The ground-state spin of Ni₉Cr₄ as a 13-site fragment of the face-centred cubic lattice

Sites 1, 2, 7, 8 are Cr³⁺ (s = 3/2); sites 3, 4, 5, 6, 9…13 are Ni²⁺ (s = 1). H = Σ J Sᵢ·Sⱼ over 18 bonds (model values, cm⁻¹):
J = 12 on 1–4, 2–4, 3–7, 4–7, 4–8, 5–8, 7–11, 8–12
J = 10 on 3–6, 5–9, 10–11, 12–13
J = 8 on 6–7, 7–10, 8–9, 8–13
J = −8 on 6–10, 9–13
Without diagonalizing, which total spin from 0 to 15 has the least energy E(S)? M is the total Sᶻ.

Bounds are rounded outwards (lower ones down, upper ones up). Differences and the percentage come from the printed bounds.

Lieb–Mattis fails on the loop 3–6–7–3, with its 3 antiferromagnetic bonds. A best collinear state turns 3, 4, 5, 6, 9…13 down and frustrates 3–6, 5–9, 10–11, 12–13, for an energy −248 + 2×40 = −168 and |M| = 3.

S(A) sums the spins on the sites A, and a ⊗ b → c gives the sizes of two spins and of their sum. In a coupled state Sᵢ acts as gᵢS(A) (projection theorem), with g = 1 at first. Joining A to B adds the energy K times the product S(A)·S(B), where K = Σ J gᵢgⱼ over the bonds between them:
  Align S(1,2,8) to 9/2: g = 1/3.
  Align S(3,11) to 2: g = 1/2.
  Align S(5,12) to 2: g = 1/2.
  Align S(6,10) to 2: g = 1/2, inner bonds −8×1 = −8.
  Align S(9,13) to 2: g = 1/2, inner bonds −8×1 = −8.
  S(3,11) with S(6,10), 2 ⊗ 2 → 3: product (12 − 6 − 6)/2 = 0, K = 2×10×(1/2)×(1/2) = 5, energy 0; g scales by 1/2 and 1/2.
  S(3,6,10,11) with S₄, 3 ⊗ 1 → 4: product (20 − 12 − 2)/2 = 3, K = 0, energy 0; g scales by (12 + 3)/20 = 3/4 and 1/4.
  S(3,4,6,10,11) with S₇, 4 ⊗ 3/2 → 5/2: product (8.75 − 20 − 3.75)/2 = −7.5, K = 2×12×(3/16) + 12×(1/4) + 2×8×(3/16) = 10.5, energy −78.75; g scales by (20 − 7.5)/8.75 = 10/7 and −3/7.
  S(5,12) with S(9,13), 2 ⊗ 2 → 2: product (6 − 6 − 6)/2 = −3, K = 2×10×(1/2)×(1/2) = 5, energy −15; g scales by 1/2 and 1/2.
  S(3,4,6,7,10,11) with S(5,9,12,13), 5/2 ⊗ 2 → 9/2: product (24.75 − 8.75 − 6)/2 = 5, K = 0, energy 0; g scales by (8.75 + 5)/24.75 = 5/9 and 4/9.
  S(1,2,8) with S(3…7,9…13), 9/2 ⊗ 9/2 → 0: product (0 − 24.75 − 24.75)/2 = −24.75, K = 3×12×(25/126)×(1/3) + 2×12×(1/9)×(1/3) + 2×8×(1/9)×(1/3) = 730/189, energy −4015/42.
So min E ≤ −2×8 − 78.75 − 15 − 4015/42 = −17249/84, with S = 0. A matrix-product state certifies E(1) ≤ −218.3. Any sector with a lower bound above that is out.

Split H − (176/7)M into solvable pieces, whose minima add up to a lower bound. M′ is a piece's own M:
  (30/7) S₃·S₆ − (60/7)M′ is least at 1 ⊗ 1 → 1: (30/7)×(−1) − (60/7)×1 = −90/7; likewise S₅·S₉, S₁₀·S₁₁ and S₁₂·S₁₃
  −8 S₆·S₁₀ is least at 1 ⊗ 1 → 2: 8×(−1) = −8; likewise S₉·S₁₃
  (176/21) S₄·S(1,2) − (176/7)M′ is least at 1 ⊗ 3 → 2: (176/21)×(−4) − (176/7)×2 = −1760/21
  (16/21) S₄·S(7,8) is least at 1 ⊗ 3 → 2: (16/21)×(−4) = −64/21
  (76/21) S₄·S(1,7,8) is least at 1 ⊗ 9/2 → 7/2: (76/21)×(−11/2) = −418/21; likewise S₄·S(2,7,8)
  4 S₇·S(3,4,11) is least at 3/2 ⊗ 3 → 3/2: 4×(−6) = −24; likewise S₈·S(4,5,12)
  (16/7) S₇·S(3,6,10,11) − 8M′ is least at 3/2 ⊗ 4 → 5/2: (16/7)×(−15/2) − 8×(5/2) = −260/7; likewise S₈·S(5,9,12,13)
  (20/7) S(3,6,7)² − (60/7)M′ is least at spin 1/2: (20/7)×(3/4) − (60/7)×(1/2) = −15/7; likewise S(5,8,9)², S(7,10,11)² and S(8,12,13)²
Bonds in several pieces get their full J: 176/21 + 76/21 = 12 on 1–4; 40/7 + 30/7 = 10 on 3–6; 40/7 + 4 + 16/7 = 12 on 3–7; 4 + 2×76/21 + 16/21 = 12 on 4–7; 40/7 + 16/7 = 8 on 6–7 (and bonds equivalent by symmetry). The pieces' fields total 176/7 on 1, 2, 4; 2×60/7 + 8 = 176/7 on 3, 5…13. Subtract the squares' s(s+1) terms, 620/7. The sum is −4×90/7 − 2×8 − 1760/21 − 64/21 − 2×418/21 − 2×24 − 2×260/7 − 4×15/7 − 620/7 = −8684/21, so at M = S, E(S) ≥ −8684/21 + (176/7)S. That reaches −218.3 at S ≈ 7.76, and excludes S ≥ 8.

A moment bound minimizes ⟨H⟩ requiring only ⟨O†O⟩ ≥ 0 for spin polynomials O of a given degree (at degree 3, scalars and vectors on connected sites), and that S² acts as S(S+1) in the moments used. Optimality adds two facts about a sector's lowest state: ⟨[H, Sᵢ·Sⱼ×Sₖ]⟩ = 0, and ⟨[O, [H, O]]⟩ ≥ 0 for O = Σ c Sᵢ·Sⱼ. Certified bounds on E(S) (costs are for S = 1), with a dash where one wasn't run:
S | multiplets | degree 1 (20 moments, <0.1 s) ≥ | degree 2 (481, 0.4 s) ≥ | + optimality (481, 0.7 s) ≥ | + degree 3 (1418, 3 s) ≥ | trial ≤
0 | 25,018 | −321.71 | −222.85 | −222.66 | −218.89 | −217.61
1 | 69,156 | −322.13 | −222.91 | −222.66 | −219.11 | −218.30
2 | 97,780 | −321.79 | −222.06 | −221.77 | −218.23 | −217.09
3 | 106,750 | −319.85 | −220.00 | −219.65 | −216.06 | –
4 | 98,136 | −316.20 | −216.21 | – | – | –
5 | 78,356 | −310.75 | −209.71 | – | – | –
6 | 55,004 | −303.43 | −200.13 | – | – | –
7 | 34,056 | −294.17 | −188.21 | – | – | –
The spins not listed are already excluded.

Degree 1 removes none; degree 2 removes S = 4 to 7; optimality removes none; degree 3 removes S = 2 and 3. E(1) is enclosed to 0.81 cm⁻¹ (0.37% of 218.3). The bounds don't decide between S = 0 and 1. The trial energy for S = 0 is 0.69 cm⁻¹ above that for 1, and E(0) is enclosed to 1.28. The collinear 3 is ruled out.

Uncertified mean ⟨Sᶻᵢ⟩ at M = S = 1 in the last relaxation (trial state in brackets): 0.59 (0.77) on {1,2}, −0.32 (−0.37) on {3,5,11,12}, −0.29 (−0.40) on {4}, 0.16 (0.06) on {6,9,10,13}, 0.37 (0.54) on {7,8}. Over all sites they add up to M, apart from rounding.